The best order of 6 unequal line charges in a linear harmonic trap

6 classical particles move on the x axis: 3 of kind A (charge q = 1, trap energy 0.5x²), 2 of kind B (charge q = 4, trap energy 2x²) and 1 of kind C (charge q = 9, trap energy 4.5x²). A pair at distance r adds −qq′ ln r. Find the order in the ground state, and enclose its energy E₀.

Bounds, including the cost of other orders, are rounded outwards (lower ones down, upper ones up), and the closest rival's energy down and its slack up. Percentages come from the printed bounds.

Clusters first. Write each trap energy as kx²/2. The k total 20, so Lagrange's identity bounds the trap energy below by Σ_pairs kk′r²/40, and each pair can be minimized alone.
pair | number | energy | best r | minimum
AA | 3 | (1/40)r² − ln r | 4.472 | −0.9979
AB | 6 | (1/10)r² − 4 ln r | 4.472 | −3.9915
AC | 3 | (9/40)r² − 9 ln r | 4.472 | −8.9808
BB | 1 | (2/5)r² − 16 ln r | 4.472 | −15.9659
BC | 2 | (9/10)r² − 36 ln r | 4.472 | −35.9232
So E₀ ≥ −141.70. The sum of a triple's three such pair energies has the minimum (certified as below) AAA −2.647 (×1), ABA −8.379 (×6), ACA −18.260 (×3), ABB −22.164 (×3), ACB −46.542 (×6), BCB −79.749 (×1). Each pair lies in 4 triples, and dividing the total by 4 gives E₀ ≥ −133.30. The 15 clusters of 4, divided by 6, give −126.07. The 6 clusters of 5, divided by 4, give −120.49.

In a fixed order each pair energy is convex in x′ − x, so it lies above its tangent at trial positions, a constant force qq′/r. The particles then decouple. With G the net force on one from the others, minimizing kx²/2 − Gx gives E ≥ E_trial − Σ (kx − G)²/(2k) for that whole order. Take AABCBA at −5.1, −4.22, −2.73, 0.24, 3.28, 4.98. For each later particle, a row gives the distance, the pair energy and the force on that particle.
A₁ | 0.88, 0.1278, 1.1364 | 2.37, −3.4516, 1.6878 | 5.34, −15.077, 1.6854 | 8.38, −8.5034, 0.4773 | 10.08, −2.3106, 0.0992
A₂ | 1.49, −1.5951, 2.6846 | 4.46, −13.4563, 2.0179 | 7.5, −8.0596, 0.5333 | 9.2, −2.2192, 0.1087
B₃ | 2.97, −39.1882, 12.1212 | 6.01, −28.6948, 2.6622 | 7.71, −8.1701, 0.5188
C₄ | 3.04, −40.0269, 11.8421 | 4.74, −14.0043, 1.8987
B₅ | 1.7, −2.1225, 2.3529
particle | G | kx | slack
A₁ | −5.0861 | −5.1 | 9.7×10⁻⁵
A₂ | −4.2081 | −4.22 | 7.1×10⁻⁵
B₃ | −10.9298 | −10.92 | 1.2×10⁻⁵
C₄ | 2.0837 | 2.16 | 0.00032
B₅ | 13.162 | 13.12 | 0.00022
A₆ | 4.9783 | 4.98 | 1.4×10⁻⁶
The rows' pair energies sum to −29.2148 − 25.3302 − 76.0531 − 54.0312 − 2.1225, and the trap adds 70.9912. The minimum for AABCBA is therefore in [−115.7614, −115.7605].

trial for AABCBA | lower | upper | gap/(Σ_pairs qq′)
equal spacing 2 from −5.6, matched to the equilibrium | −145 | −102 | 30%
equilibrium rounded to 0.1 | −115.816 | −115.734 | 0.058%
equilibrium rounded to 0.01 | −115.76131 | −115.76057 | 0.00052%
equilibrium rounded to 0.001 | −115.7608428 | −115.7608347 | 5.7×10⁻⁶%
Here Σ_pairs qq′ = 142. Measured from the final upper bound, the cluster bounds leave 18%, 12%, 7.3% and 3.3%.

The closest rival, ABACBA, taken at −5.01, −3.34, −1.92, 0.24, 3.28, 4.98, has the unbalanced forces −0.006, −0.015, −0.02, 0.036, 0.038, −0.003, so it can't go below its energy less its slack, −115.628 − 0.001 = −115.629. Certifying all 30 orders (up to reflection) at their equilibria, in interval arithmetic, took 0.03 s. The table has the lowest 14 and the highest two.
rank | order | spacings | E, at least
1 | AABCBA | 0.88, 1.49, 2.97, 3.05, 1.70 | −115.7608371
2 | ABACBA | 1.67, 1.42, 2.17, 3.04, 1.70 | −115.628
3 | AABCAB | 0.88, 1.49, 2.96, 2.21, 1.49 | −115.415
4 | ABACAB | 1.67, 1.42, 2.16, 2.21, 1.49 | −115.281
5 | AAABCB | 0.84, 0.74, 1.37, 2.91, 3.16 | −115.212
6 | AABACB | 0.87, 1.46, 1.37, 2.14, 3.16 | −115.197
7 | AAACBB | 0.87, 0.79, 2.27, 2.91, 2.19 | −115.185
8 | AACBBA | 0.93, 2.42, 2.90, 2.09, 1.66 | −115.178
9 | ABCAAB | 1.70, 3.04, 2.11, 0.71, 1.40 | −115.161
10 | ABAACB | 1.65, 1.33, 0.68, 2.09, 3.15 | −114.943
11 | BAACAB | 1.40, 0.71, 2.11, 2.21, 1.49 | −114.813
12 | AACBAB | 0.93, 2.42, 2.88, 1.33, 1.41 | −114.74
13 | AACABB | 0.93, 2.42, 2.12, 1.33, 2.16 | −114.74
14 | AABBCA | 0.87, 1.45, 2.03, 2.90, 2.69 | −114.57
29 | BAAABC | 1.33, 0.63, 0.61, 1.21, 2.89 | −112.31
30 | BBAAAC | 2.12, 1.21, 0.61, 0.63, 2.07 | −112.30
The first equilibrium's energy is at most −115.7608370. So −115.7608371 ≤ E₀ ≤ −115.7608370, and the ground state is AABCBA. Any inequivalent order costs at least 0.13 more, about 0.092% of Σ_pairs qq′.